The magnetization curve of the spin-½ Heisenberg chain of bow ties

Each cell n ∈ ℤ has spins aₙ, bₙ, cₙ, dₙ and fₙ of length ½ (ħ = 1), and

H = H₀ − h Sᶻ_total, with H₀ = Σₙ [aₙ·cₙ + bₙ·cₙ + cₙ·dₙ + cₙ·fₙ + aₙ·bₙ + dₙ·fₙ + dₙ·aₙ₊₁ + fₙ·bₙ₊₁].

Bound M, the ground state's Sᶻ per cell, for h ≥ 0.

Bounds on energies, M and h are rounded outwards (lower ones down, upper ones up). Widths come from the printed bounds.

Let e(h) be the ground-state energy per cell. At h = 1.25, the translates of

K = a₂·c₂ + b₂·c₂ + c₁·d₁ + c₁·f₁ + a₂·b₂ + d₁·f₁ + d₁·a₂ + f₁·b₂ − 1.25 aᶻ₂ − 1.25 bᶻ₂ − 0.625 cᶻ₁ − 0.625 cᶻ₂ − 1.25 dᶻ₁ − 1.25 fᶻ₁

add up to H. The lowest sectors of K begin at −1.453 for total Sᶻ = −1 (15 states), −2.577 for 0 (20), −2.965 for 1 (15) and −2.375 for 2 (6). So e(1.25) ≥ −2.965.

Below, L ≤ e comes in the same way from clusters of up to eleven spins, with optimized weights. These are separate certificates, which are not printed, and L(1.25) = −2.768 improves on the bound from K. A matrix-product state with ⟨H₀⟩ ≤ ε and magnetization m (both rounded safely) gives e ≤ U = ε − hm, rounded up. Reversing all spins shows that M ≥ 0 for h > 0. A ground state at h is a trial state at h′, so (h′ − h)M ≤ U(h) − L(h′), and the best h′ on each side gives the last column. A cluster certificate proves M = 2.5 for h > 2.781.

h | ε | m | U | L | proved M
0 | −2.3537 | 0 | −2.3537 | −2.387 | within ±0.19
0.25 | −2.3408 | 0.1002 | −2.3658 | −2.403 | 0 to 0.30
0.5 | −2.2881 | 0.2368 | −2.4065 | −2.447 | 0.03 to 0.43
0.75 | −2.1287 | 0.5 | −2.5037 | −2.514 | 0.22 to 0.53
1 | −2.1287 | 0.5 | −2.6287 | −2.6356 | 0.458 to 0.558
1.25 | −2.1287 | 0.5 | −2.7537 | −2.768 | 0.47 to 0.94
1.5 | −1.4623 | 1 | −2.9623 | −2.987 | 0.77 to 1.26
1.75 | −0.6463 | 1.5 | −3.2713 | −3.2761 | 1.13 to 1.51
2 | −0.6463 | 1.5 | −3.6463 | −3.6487 | 1.480 to 1.512
2.25 | −0.6463 | 1.5 | −4.0213 | −4.0241 | 1.490 to 1.551
2.5 | −0.4286 | 1.5872 | −4.3966 | −4.409 | 1.49 to 1.97
2.75 | 1.328 | 2.2573 | −4.8795 | −4.8868 | 1.88 to 2.49
3 | 2 | 2.5 | −5.5 | −5.5 | 2.5

The trial energy −2.1287 − 0.5h exceeds L(0.75) by at most 0.0103 and L(1.25) by at most 0.0143, so 0.5 − 0.0103/(h − 0.75) ≤ M ≤ 0.5 + 0.0143/(1.25 − h) in between. For 0.875 ≤ h ≤ 1.125, this keeps M within 0.41 to 0.62, where 1/2 is 1/5 of saturation. The trial state at h = 0.75 has, averaged over n, ⟨aᶻₙ⟩ = 0.032, ⟨bᶻₙ⟩ = 0.032, ⟨cᶻₙ⟩ = 0.370, ⟨dᶻₙ⟩ = 0.032, ⟨fᶻₙ⟩ = 0.032, ⟨aₙ·cₙ⟩ = −0.105, ⟨bₙ·cₙ⟩ = −0.105, ⟨cₙ·dₙ⟩ = −0.105, ⟨cₙ·fₙ⟩ = −0.105, ⟨aₙ·bₙ⟩ = −0.321, ⟨dₙ·fₙ⟩ = −0.321, ⟨dₙ·aₙ₊₁⟩ = −0.533 and ⟨fₙ·bₙ₊₁⟩ = −0.533.

The trial energy −0.6463 − 1.5h exceeds L(1.75) by at most 0.0048 and L(2.25) by at most 0.0028, so 1.5 − 0.0048/(h − 1.75) ≤ M ≤ 1.5 + 0.0028/(2.25 − h) in between. For 1.875 ≤ h ≤ 2.125, this keeps M within 1.461 to 1.523, where 3/2 is 3/5 of saturation. The trial state at h = 1.75 has, averaged over n, ⟨aᶻₙ⟩ = 0.421, ⟨bᶻₙ⟩ = 0.421, ⟨cᶻₙ⟩ = −0.186, ⟨dᶻₙ⟩ = 0.421, ⟨fᶻₙ⟩ = 0.421, ⟨aₙ·cₙ⟩ = −0.352, ⟨bₙ·cₙ⟩ = −0.352, ⟨cₙ·dₙ⟩ = −0.352, ⟨cₙ·fₙ⟩ = −0.352, ⟨aₙ·bₙ⟩ = 0.246, ⟨dₙ·fₙ⟩ = 0.246, ⟨dₙ·aₙ₊₁⟩ = 0.136 and ⟨fₙ·bₙ₊₁⟩ = 0.136.

At h = 1, the rows 0.75 and 1.25 give (−2.514 + 2.6287)/0.25 ≤ M ≤ (−2.6287 + 2.768)/0.25. That interval depends on the cluster (a run of sites in the order a₁, b₁, c₁, d₁, f₁, a₂, …) as follows.

best of up to three clusters of each length, by the sum of both L | L(0.75) | L(1.25) | M(1) | width, as a part of saturation | time
c₁…c₂ | −2.573 | −2.965 | 0.22 to 1.35 | 45% | 0.06 s
b₁…c₂ | −2.568 | −2.938 | 0.24 to 1.24 | 40% | 0.1 s
a₁…c₂ | −2.543 | −2.802 | 0.34 to 0.70 | 14% | 0.3 s
c₁…a₃ | −2.54 | −2.794 | 0.35 to 0.67 | 13% | 0.5 s
c₁…b₃ | −2.532 | −2.778 | 0.38 to 0.60 | 8.8% | 1 s
first table (up to 11 spins) | −2.514 | −2.768 | 0.458 to 0.558 | 4.0% | 2 s

The rounded table can't prove an exactly flat plateau, but it limits how wide one can be. A state of magnetization M has ⟨H₀⟩ ≥ L + hM for every row of the first table. To be a ground state it must lie at or below every trial energy, which is possible only between the fields listed here for chosen values of M.

M | ⟨H₀⟩ ≥ | lowest h | highest h
1/2 | −2.1356 | (−2.1356 + 2.2881)/(0.5 − 0.2368) ≥ 0.57 | (−1.4623 + 2.1356)/(1 − 0.5) ≤ 1.35
3/2 | −0.6487 | (−0.6487 + 1.4623)/(1.5 − 1) ≥ 1.62 | (−0.4286 + 0.6487)/(1.5872 − 1.5) ≤ 2.53